Laser alignment of maleonitrile at 10 GW/cm²

Treat maleonitrile (SMILES N#C/C=C\C#N) as a rigid rotor with polarizabilities 12.05, 8.78 and 5.15 Å³ along its principal axes of inertia a, b and c (B3LYP/def2-SVPD), in a linearly polarized, nonresonant laser. With no angular momentum about the polarization, a state is a function of the polarization's direction n = (x, y, z) in that frame. In GHz, with L = −i n×∇ on the unit sphere, rounded rotational constants, a coupling of 0.3163 per Å³·GW/cm² and an isotropic shift dropped,

H = 7.69 L_x² + 2.51 L_y² + 1.89 L_z² − 21.8x² − 11.5y².

Ignoring nuclear spin, bound the ground level E, the distance δ to the lowest level that is odd under n → −n, and the alignment ⟨x²⟩. All claims are about this model, not about experiment.

Bounds, including derived ones, are rounded outwards (lower ones down, upper ones up). Percentages come from the printed numbers.

Write X = x², Y = y² and Z = z², so that X + Y + Z = 1. Since ‖(iL_x − w·yz)ψ‖² ≥ 0, L_x² ≥ w(Z − Y) − w²YZ for any real w, and cyclically for the other axes. The choices w = (−0.374, 2.2, −1.826) give

7.69 L_x² ≥ −2.87606(Z − Y) − 1.07564644YZ,
2.51 L_y² ≥ 5.522(X − Z) − 12.1484ZX,
1.89 L_z² ≥ −3.45114(Y − X) − 6.30178164XY,

so H ≥ U ≈ −12.8269X − 12.0751Y − 8.3981Z − 1.0756YZ − 12.1484ZX − 6.3018XY. A quadratic on a triangle is lowest at a corner, or at a stationary point of an edge or of the inside. The corners give −12.8269, −12.0751 and −8.3981, and the stationary points −14.0532 at (0.682, 0, 0.318), −14.0488 at (0.56, 0.44, 0) and −14.0557 at (0.635, 0.166, 0.199). Hence E ≥ −14.056, where the potential alone gives −21.8.

The table shows what each square is worth, with the other w's optimized again. If the w's add to zero, U is the local energy of the exponential of a quadratic form, as in Barta's method. Slack is the distance to the best upper bound below, −13.12825546, relative to the zero-point energy 8.67.

choice | bound | slack
all three free | −14.056 | 11%
sum zero: (−0.374, 2.2, −1.826) | −14.056 | 11%
without 7.69 L_x² | −14.34 | 14%
without 2.51 L_y² | −16.36 | 37%
without 1.89 L_z² | −15.53 | 28%

Here the third free parameter gains almost nothing over Barta's form.

From above, |x|² has ⟨x²⟩ = 5/7 and energy 4.4·4/3 − 21.8·5/7 − 11.5/7, so E ≤ −11.347, too high by 21% of the zero-point energy. To converge, keep the spherical harmonics of one parity up to degree J (Ritz's upper bound), and among the rest replace the potential by −21.8. That lowers H and leaves only degree J + 2 coupled, while higher degrees lie above 1.89(J + 4)(J + 5) − 21.8.

J (even, odd) | E | odd level | δ | time
0, 1 | [−14.9, −11.1] | [−12.1, −10.9] | [−1.0, 4.0] | 10 ms
2, 3 | [−13.142, −13.071] | [−11.7489, −11.7393] | [1.322, 1.403] | 10 ms
4, 5 | [−13.12829, −13.12800] | [−11.747620, −11.747598] | [1.38038, 1.38070] | 20 ms
6, 7 | [−13.12825581, −13.12825546] | [−11.747617597, −11.747617579] | [1.38063, 1.38064] | 20 ms

This passes the three squares at J = 2. Without the laser δ would be 4.4, so it is now 0.31 of that. E is concave in the coefficient 21.8 of −x², with slope −⟨x²⟩. It is at least −13.01477 at 21.6 and −13.2423 at 22, and at most −13.12825 midway. So (−13.01477 + 13.12825)/0.2 ≤ ⟨x²⟩ ≤ (−13.12825 + 13.2423)/0.2, and the a axis of maleonitrile has 0.5674 ≤ ⟨x²⟩ ≤ 0.5703. The last Ritz state has means (0.569, 0.232, 0.2) for (X, Y, Z), uncertified.

Gaps and ratios use the printed bounds unless stated. Intermediate decimals and uncertified values are each rounded from full precision.